Width of the third band of the optical superlattice −8 cos 2x − 5 cos 4x

An atom on the infinite line has H = −d²/dx² + V with V = −8 cos 2x − 5 cos 4x, of period π, in recoil units. Bound the width of band 3, counting the lowest as 1.

Bounds are rounded outwards (lower ones down, upper ones up). Percentages, and bounds on the width for this V, come from the printed numbers.

V is even, so by Floquet theory gap n lies between the levels aₙ and bₙ that grow out of cos nx and sin nx. Band 3 runs from max(a₂, b₂) to min(a₃, b₃), and bounding all four as below shows that these are a₂ and b₃. Adding the amplitudes gives V ≥ v = −13.

a₂ is the second level among 1, cos 2x, cos 4x, …, where
V × 1 = −8 cos 2x − 5 cos 4x
V cos 2x = −4 − 2.5 cos 2x − 4 cos 4x − 2.5 cos 6x
V cos 4x = −2.5 − 4 cos 2x − 4 cos 6x − 2.5 cos 8x
V cos 6x = −2.5 cos 2x − 4 cos 4x − 4 cos 8x − 2.5 cos 10x
Twice the mean of f(H − E)g, for f and g up to cos 6x, is the matrix

  [−2E, −8, −5, 0]
  [−8, 1.5 − E, −4, −2.5]
  [−5, −4, 16 − E, −4]
  [0, −2.5, −4, 36 − E]

At E = 6.274 its pivots in Gaussian elimination (exact in sign) are −12.5, 0.326, 9.70 and −0.194. As two are negative, min–max gives a₂ < 6.274. On the omitted waves H − E ≥ q² + v − E, where q ≥ 8 is the wave number. So the Schur complement is at least the matrix minus Σ uuᵀ/(q² + v − E), with u each wave's column of couplings. For the lower bound take E = 6.267:

omitted | u | denominator
cos 8x | (0, 0, −2.5, −4) | 64 − 13 − 6.267 = 44.733
cos 10x | (0, 0, 0, −2.5) | 100 − 13 − 6.267 = 80.733

The entries that change are
(3, 3): 9.733 − 6.25/44.733 ≈ 9.5933
(3, 4): −4 − 10/44.733 ≈ −4.2235
(4, 4): 29.733 − 16/44.733 − 6.25/80.733 ≈ 29.2979

The pivots become −12.5, 0.339, 9.66 and 0.128. As only one is negative, a₂ ≥ 6.267.

b₃ is the second level among sin x, sin 3x, sin 5x, …, where
V sin x = 4 sin x − 1.5 sin 3x − 2.5 sin 5x
V sin 3x = −1.5 sin x − 4 sin 5x − 2.5 sin 7x
V sin 5x = −2.5 sin x − 4 sin 3x − 4 sin 7x − 2.5 sin 9x
V sin 7x = −2.5 sin 3x − 4 sin 5x − 4 sin 9x − 2.5 sin 11x
Up to sin 7x the matrix is

  [5 − E, −1.5, −2.5, 0]
  [−1.5, 9 − E, −4, −2.5]
  [−2.5, −4, 25 − E, −4]
  [0, −2.5, −4, 49 − E]

At E = 8.821 its pivots are −3.82, 0.768, 5.95 and −0.108. As two are negative, b₃ < 8.821. For the lower bound take E = 8.811:

omitted | u | denominator
sin 9x | (0, 0, −2.5, −4) | 81 − 13 − 8.811 = 59.189
sin 11x | (0, 0, 0, −2.5) | 121 − 13 − 8.811 = 99.189

The entries that change are
(3, 3): 16.189 − 6.25/59.189 ≈ 16.08341
(3, 4): −4 − 10/59.189 ≈ −4.16895
(4, 4): 40.189 − 16/59.189 − 6.25/99.189 ≈ 39.85567

The pivots become −3.81, 0.779, 6.05 and 0.175. As only one is negative, b₃ ≥ 8.811.

So 2.537 ≤ b₃ − a₂ ≤ 2.554. With other numbers of waves in each sector:

waves | a₂ | b₃ | uncertainty/width | time
2 | [2.9, 6.5] | [8.1, 9.6] | 200% | 3 ms
3 | [6.15, 6.42] | [8.72, 9.03] | 23% | 2 ms
4 | [6.2676, 6.2731] | [8.8119, 8.8205] | 0.55% | 2 ms
5 | [6.26865, 6.26922] | [8.81324, 8.81374] | 0.042% | 2 ms
6 | [6.2687242, 6.2687317] | [8.8133018, 8.8133091] | 0.00058% | 2 ms

The width therefore lies in [2.5445701, 2.5445849], about 51% of the free value 9 − 4. Against b₃ ≈ 8.813302 (from a more precise calculation), the upper bound from four waves, 8.820461, is 0.007159 too high and the lower one, 8.811912, is 0.001390 too low. Using the smallest denominator throughout would leave it 0.001612 too low. Aronszajn's projection of V − v on the same waves leaves it 0.000937 too low.

A band's Wannier function is centred on x = 0 if its two edges have the same parity, and on π/2 otherwise (Kohn, Zak). Certified with up to 24 waves, and rounded outwards:

band | bottom | top | centre
1 | a₀ ≥ −6.3881 | a₁ ≤ −6.3814 | 0
2 | b₁ ≥ 3.7501 | b₂ ≤ 4.5552 | 0
3 | a₂ ≥ 6.2687 | b₃ ≤ 8.8134 | π/2
4 | a₃ ≥ 11.1177 | a₄ ≤ 16.5231 | 0
5 | b₄ ≥ 16.8620 | a₅ ≤ 25.3487 | π/2

Changing one amplitude:

amplitude of cos 4x | width of band 3
5 | [1.26, 1.27]
0 | [2.43, 2.44]
−2.5 | [3.08, 3.09]
−5 | [2.54, 2.55]
−10 | [1.50, 1.51]
−15 | [0.469, 0.470]